How much frustration a ferromagnet on the square-hexagon-dodecagon lattice with centred hexagons survives, J = (J₁, −1, −1, −0.25)

Spins 1/2 sit on the infinite square-hexagon-dodecagon lattice with centred hexagons. Its 2D cell has 14 sites (A1, A2, B1 to B12), and B8(0,1) is B8 shifted by (0,1) cells. Each cell's 30 bonds form four symmetry classes:
class 1, J₁ > 0: B1–B6, B2–B5, B3–B11, B4–B10, B7–B12, B8–B9 (making dimers)
class 2, J₂ = −1: B1–B8(0,1), B2–B3, B4–B7(−1,0), B5–B11, B6–B9(0,1), B10–B12(−1,0) (making dimers)
class 3, J₃ = −1: B1–B2, B3–B4, B5–B12, B6–B7, B8–B10, B9–B11 (making dimers)
class 4, J₄ = −0.25: A1–B1, A1–B2, A1–B5, A1–B6, A1–B7, A1–B12, A2–B3, A2–B4, A2–B8, A2–B9, A2–B10, A2–B11 (spokes, making six-arm stars)
H = Σ J Sᵢ·Sⱼ counts each bond once, with ħ = 1. Bound J₁*, the largest J₁ at which the fully polarized state is a ground state.

Bounds are rounded outwards (lower ones down, upper ones up), and a tiny safety margin can shift even round values. Gaps come from the printed bounds.

Let p₁, p₂, p₃, p₄ average the singlet projector Π = 1/4 − S·S by class. A cell's energy exceeds the polarized state's by −6J₁p₁ + 6p₂ + 6p₃ + 3p₄. Three spins obey aΠ₁₂ + bΠ₂₃ ≥ Π₁₃/(1/a + 1/b) for a, b > 0, like conductances in series. The path B1–A1–B6 spans a class-1 bond. Sharing each ferromagnetic coupling among that path's symmetry copies gives 1/4 to each of its two class-4 bonds. So J₁* ≥ 1/(2 × 4) = 1/8.

To test a magnon, tilt the spins by small angles proportional to u = 2, −2, 6, 7, 7, 7, −7, 6, 7, −6, −6, −7, −7, −7 on A1, A2, B1, B2, B3, B4, B5, B6, B7, B8, B9, B10, B11, B12, changing sign with each step along the second axis. A bond's Π is then proportional to (Δu)², and by class Σ(Δu)² is 4 × 14² = 784, 0, 4 × 1² = 4 and 4 × 4² + 4 × 5² + 4 × 9² = 488. So J₁* ≤ (4 + 0.25 × 488)/784 = 9/56 < 0.161.

A search for compact bound states of two, three or four magnons found none that beats one magnon.

Spread the coefficients of −6J₁p₁ + 6p₂ + 6p₃ + 3p₄ over a cluster to make an operator W, perhaps with added terms whose weights cancel over equivalent places. If W ≥ 0, then summing its symmetry copies shows that no state lies below the polarized one, so J₁* ≥ J₁. Here are two of 24 clusters tried with tuned weights, each the best trade-off of bound and simplicity in its size range:
I, a triangle with four of its six neighbours: A1, B1, B2, B5, B6, B3, B8(0,1)
II, a triangle with its six neighbours: A1, B1, B2, B5, B6, B7, B12, B3, B8(0,1)
The table has the best J₁ at which a search by Newton's method certified each, to 0.001, with the number of free weights in brackets.
cluster | sites | equal weights | tuned weights | added pair terms | added four-site terms | gap relative to 0.161 | seconds
I | 7 | 0.124 | 0.124 (1) | none free | none free | 23% | <0.1
II | 9 | 0.160 | 0.160 (4) | 0.160 (7) | 0.160 (42) | 0.62% | 0.1

At J₁ = 0.16, number the sites of II from 1 to 9 and share out these weights evenly:
Π, class 1, total −0.96: −0.64 over 2–5, 3–4; −0.32 over 6–7
Π, class 2, total 6: 6 over 2–9, 3–8
Π, class 3, total 6: 2 over 2–3; 4 over 4–7, 5–6
Π, class 4, total 3: 1 over 1–2, 1–3; 1 over 1–4, 1–5; 1 over 1–6, 1–7
Interval Cholesky factorization proves W ≥ 0.00075 outside the polarized multiplet, where it vanishes, so J₁* ≥ 0.16.

So 0.160 ≤ J₁* ≤ 0.161. The two sides are only 0.001 apart.